The three lowest ³D levels of Be²⁺, with the nucleus screened at κ = 0.03

Two electrons move in continuous space around a fixed nucleus of charge 4. In atomic units,
H = p₁²/2 + p₂²/2 − 4exp(−0.03r₁)/r₁ − 4exp(−0.03r₂)/r₂ + 1/r₁₂.
The ³D sector has L = 2, even parity and antisymmetry in the positions of 1 and 2. Its continuum starts at E∞, the screened 1s energy of Be³⁺. Enclose its lowest levels E₁ ≤ E₂ ≤ E₃, relative to the binding energies Bₖ = E∞ − Eₖ, taking the bound on E₄ from a homotopy.

Bounds and the final ranges are rounded outwards (lower ends down, upper ends up), but Ritz values along the path to the nearest. Gaps, shortfalls and margins come from the printed numbers, unless stated otherwise.

The start. Dropping 1/r₁₂ leaves H(0), two electrons in −4exp(−0.03r)/r. Counting nodes in interval arithmetic gives −7.880671660 ≤ E∞ ≤ −7.880671659. Every other orbital lies above −1.9, and twice that exceeds E∞, so below E∞ one electron stays in 1s. Screening raises a level by between 0 and 0.12:
orbital | Coulomb | screened ≥ | Coulomb + 0.12
3d | −0.888889 | −0.773483 | −0.768889
4d | −0.500000 | −0.388946 | −0.380000
5d | −0.320000 | −0.214244 | −0.200000
6d | −0.222222 | −0.122540 | −0.102222
7d | −0.163265 | −0.070280 | −0.043265
8d | −0.125000 | −0.039182 | −0.005000
9d | −0.098765 | −0.020442 | 0.021235
10d | −0.080000 | −0.009383 | 0.040000
Adding E∞, the lowest ³D levels of H(0) are at least −8.65416 (1s3d), −8.26962 (1s4d), −8.09492 (1s5d), −8.00322 (1s6d), −7.95096 (1s7d), −7.91986 (1s8d), −7.90112 (1s9d) and −7.89006 (1s10d).

The homotopy. H(t) = H(0) + t/r₁₂ increases with t, so a lower bound on a level holds for all later t. Each step picks a t at which level j is still under the known bound ρ on level j + 1, and bounds level j by Temple's inequality, Eⱼ ≥ ⟨H⟩ − σ²/(ρ − ⟨H⟩), for a function of 156 terms with variance σ². It starts from H(0)'s level 8, and rounds each bound down:
t | known | ⟨H(t)⟩ | σ² | new
0.285 | E₈ ≥ −7.89006 | −7.890370 | 8.55e-8 | E₇ ≥ −7.89065
0.585 | E₇ ≥ −7.89065 | −7.891186 | 3.76e-7 | E₆ ≥ −7.89189
0.9 | E₆ ≥ −7.89189 | −7.892822 | 9.11e-7 | E₅ ≥ −7.8938
1 | E₅ ≥ −7.8938 | −7.912199 | 1.79e-6 | E₄ ≥ −7.9123
So the index falls from 8 to 4, and that level's Ritz value at t = 1 is −7.91220.

The lowest Ritz values along the path, in the homotopy's space of 156 terms:
t | E₁ | E₂ | E₃ | E₄ | E₅
0 | −8.65415 | −8.26962 | −8.09491 | −8.00321 | −7.95095
0.25 | −8.54709 | −8.20978 | −8.05712 | −7.97758 | −7.93281
0.5 | −8.44691 | −8.15387 | −8.02192 | −7.95383 | −7.91617
0.75 | −8.35364 | −8.10192 | −7.98934 | −7.93202 | −7.90108
1 | −8.26732 | −8.05396 | −7.95943 | −7.91220 | −7.88766

Temple and Lehmann. Take the bound on E₄ as ρ = −7.9123. No level lies between E₃ and ρ, so (H − E₃)(H + 7.9123) ≥ 0. Any ψ with ⟨H⟩ < −7.9123 and variance σ² then gives E₃ ≥ ⟨H⟩ − σ²/(−7.9123 − ⟨H⟩). Temple's bound uses the third Rayleigh–Ritz function, and Lehmann's the function that maximizes the right-hand side, among
ψ = [w₂²P(Ω) + w₁w₂P(Ω − 2) + w₁²P(Ω − 4)] exp(−4r₁ − 0.46r₂) + [w₂²P(Ω − 2) + w₁w₂P(Ω − 3)] exp(−4r₁ − 4r₂) − (1 ↔ 2),
where wⱼ = xⱼ + iyⱼ, and each P(n) is any polynomial of degree n in r₁, r₂, r₁₂ (absent for n < 0). The table gives the Ritz upper bound, that function's variance, the two lower bounds, and the gap from Lehmann to Ritz.
Ω | terms | Ritz | σ² | Temple | Lehmann | gap/B₃ | seconds
1 | 4 | −0.084 | 21.5 | – | – | – | 0.06
2 | 12 | −7.947 | 0.00151 | −7.991 | −7.966 | 0.24 | 0.2
3 | 28 | −7.9561 | 0.00232 | −8.010 | −7.9609 | 0.061 | 0.4
4 | 57 | −7.95892 | 0.00107 | −7.982 | −7.95971 | 0.010 | 0.8
5 | 103 | −7.95938 | 1.87e-4 | −7.9634 | −7.95967 | 0.0037 | 2
6 | 171 | −7.959431 | 2.14e-5 | −7.95989 | −7.959508 | 9.8e-4 | 5
Up to Ω = 1 the Ritz value exceeds −7.9123, so no lower bound is given. Interval arithmetic certifies −7.959508 ≤ E₃ ≤ −7.959431, and the upper bound gives the scale B₃ ≈ 0.07876.

A certificate of 10 terms:
ψ = (1 − 0.6271r₂ − 0.0008773r₁₂ + 0.1123r₂² + 0.0002782r₂r₁₂ − 0.005828r₂³ − 0.000009403r₂r₁₂² − 0.0000002473r₁r₁₂²) w₂² exp(−4r₁ − 0.46r₂) + (−1.338r₂ + 0.6622r₁₂) w₂² exp(−4r₁ − 4r₂) − (1 ↔ 2)
has ⟨H⟩ ≈ −7.92801 and σ² ≈ 5.16e-4. Subtracting 5.16e-4/0.01571 gives E₃ ≥ −7.9609, which is 0.019 B₃ short of the upper bound. Refitting without each term in turn, with unrounded coefficients, multiplies the shortfall by 1.5, 1.8, 1.0, 2.4, 1.0, 3.5, 1.0, 1.0, 1.1, 1.1.

What mattered for E₃. With the space at Ω = 5 restricted in one way at a time, the unrounded bounds lie this far from the unrounded Ritz value at Ω = 6, in units of B₃:
restriction | terms | Ritz above | Lehmann below
full space | 103 | 5.5e-4 | 0.0030
without exp(−4r₁ − 4r₂) | 80 | 0.0016 | 0.0042
no r₁₂ in P | 46 | 9.5e-4 | 0.0038
even powers of r₁₂ in P | 65 | 6.3e-4 | 0.0033
P linear in r₁₂ | 75 | 5.6e-4 | 0.0030
P quadratic in r₁₂ | 91 | 5.5e-4 | 0.0030
only the factor w₂² | 76 | 5.6e-4 | 0.0030

Level 2. The lower bound on E₃, rounded down, now serves as ρ = −7.9596, with
ψ = [w₂²P(Ω) + w₁w₂P(Ω − 2) + w₁²P(Ω − 4)] exp(−4r₁ − 0.98r₂) + [w₂²P(Ω − 2) + w₁w₂P(Ω − 3)] exp(−4r₁ − 4r₂) − (1 ↔ 2).
Ω | terms | Ritz | σ² | Temple | Lehmann | gap/B₂ | seconds
1 | 4 | −7.9949 | 0.0302 | −8.86 | −8.28 | 1.6 | 0.06
2 | 12 | −8.0472 | 0.00686 | −8.126 | −8.074 | 0.15 | 0.2
3 | 28 | −8.0533 | 0.00141 | −8.069 | −8.0560 | 0.016 | 0.4
4 | 57 | −8.05391 | 1.54e-4 | −8.0556 | −8.05419 | 0.0016 | 1
5 | 103 | −8.053958 | 1.36e-5 | −8.05411 | −8.053981 | 1.3e-4 | 2
6 | 171 | −8.0539609 | 7.68e-7 | −8.0539691 | −8.0539625 | 9.2e-6 | 5
At Ω = 2, by the unrounded values, Lehmann gives up about 0.0022 in ⟨H⟩ to cut σ² from 0.00686 to 0.00240. So −8.0539625 ≤ E₂ ≤ −8.0539609, and the upper bound gives the scale B₂ ≈ 0.1733.

A certificate of 9 terms:
ψ = (1 − 0.044r₂ + 0.0033r₁₂ − 0.057r₁r₂ + 0.057r₁r₁₂ − 0.013r₂³ + 0.0067r₁r₂² − 0.0067r₁r₁₂²) w₂² exp(−4r₁ − 0.98r₂) + (0.54r₁₂) w₂² exp(−4r₁ − 4r₂) − (1 ↔ 2)
has ⟨H⟩ ≈ −8.05208 and σ² ≈ 6.32e-4. Subtracting 6.32e-4/0.09248 gives E₂ ≥ −8.0590, which is 0.029 B₂ short of the upper bound. Refitted without each term in turn, the shortfall grows by factors of 12, 1.2, 1.1, 1.9, 1.9, 44, 1.8, 1.8, 1.6.

Uncertified moments of three trial functions for E₂, where a cusp is the mean logarithmic slope of ψ at contact:
function | Ritz, Ω = 2 | Lehmann, Ω = 2 | Ritz, Ω = 6
⟨r₁⟩ = ⟨r₂⟩ | 3.305 | 3.172 | 3.753
⟨r₁₂⟩ | 6.248 | 5.985 | 7.144
⟨1/r₁₂⟩ | 0.2085 | 0.2243 | 0.1838
cusp in r₁ (Kato's value: −4) | −4.001 | −4.000 | −4.000

Level 1. The lower bound on E₂, rounded down, now serves as ρ = −8.054, with
ψ = [w₂²P(Ω) + w₁w₂P(Ω − 2) + w₁²P(Ω − 4)] exp(−4r₁ − 1.3r₂) + [w₂²P(Ω − 2) + w₁w₂P(Ω − 3)] exp(−4r₁ − 4r₂) − (1 ↔ 2).
Ω | terms | Ritz | σ² | Temple | Lehmann | gap/B₁ | seconds
0 | 1 | −8.22 | 0.0357 | −8.44 | −8.44 | 0.57 | 0.03
1 | 4 | −8.263 | 0.00532 | −8.289 | −8.280 | 0.044 | 0.05
2 | 12 | −8.26707 | 9.10e-4 | −8.2714 | −8.2692 | 0.0055 | 0.2
3 | 28 | −8.267308 | 1.01e-4 | −8.26779 | −8.26763 | 8.3e-4 | 0.5
4 | 57 | −8.2673179 | 1.16e-5 | −8.267373 | −8.267358 | 1.0e-4 | 1
5 | 103 | −8.26731836 | 1.34e-6 | −8.2673247 | −8.2673228 | 1.1e-5 | 3
6 | 171 | −8.26731839 | 1.24e-7 | −8.26731898 | −8.26731884 | 1.2e-6 | 5
So −8.26731884 ≤ E₁ ≤ −8.26731839, and the upper bound gives the scale B₁ ≈ 0.3866.

A certificate of 8 terms:
ψ = (1 + 0.44r₂ + 0.024r₁₂ − 0.057r₁r₂ + 0.058r₁r₁₂ + 0.016r₂³ − 0.0003r₁r₁₂²) w₂² exp(−4r₁ − 1.3r₂) + (0.62r₁₂) w₂² exp(−4r₁ − 4r₂) − (1 ↔ 2)
has ⟨H⟩ ≈ −8.26721 and σ² ≈ 4.00e-4. Subtracting 4.00e-4/0.21321 gives E₁ ≥ −8.2691, which is 0.0046 B₁ short of the upper bound. Refitted without each term in turn, the shortfall grows by factors of 18, 7.8, 1.7, 2.0, 1.9, 2.7, 1.0, 1.9.

Where the slack in E₁ is. By quadrature, each range of the larger distance holds these shares of the Ritz function's probability and variance:
max(r₁, r₂) | probability at Ω = 5 | σ² at Ω = 2 | σ² at Ω = 5
below 0.1 | < 0.1% | < 0.1% | < 0.1%
0.1 to 0.7 | 0.1% | 36.0% | 16.5%
0.7 to 4 | 68.1% | 50.8% | 75.2%
4 to 9 | 31.7% | 12.7% | 7.1%
above 9 | 0.1% | 0.5% | 1.2%

What the starting level buys:
start at t = 0 | steps in t | E₄ ≥ | margin over E₃'s upper bound, in B₃
E₄ ≥ −8.00322 | none | −8.00322 | too low
E₅ ≥ −7.95096 | 0.52 | −7.95303 | 0.081
E₆ ≥ −7.91986 | 0.43, 0.865 | −7.92387 | 0.45
E₇ ≥ −7.90112 | 0.355, 0.715, 1 | −7.91242 | 0.60
E₈ ≥ −7.89006 | 0.285, 0.585, 0.9, 1 | −7.9123 | 0.60

What follows. One unit of energy is about 27.211 eV, and the approximate values come from the lower ends. The last 2 columns show how far each lower bound falls short of the best upper one, divided by that level's scale.
k | Bₖ | ≈ Bₖ in eV | H(0) | Lehmann
1 | 0.38664673 to 0.38664719 | 10.5 | 1.0 | 1.2e-6
2 | 0.1732892 to 0.1732909 | 4.72 | 1.2 | 9.2e-6
3 | 0.078759 to 0.078837 | 2.14 | 1.7 | 9.8e-4
The fourth ³D level is bound by at most 0.032.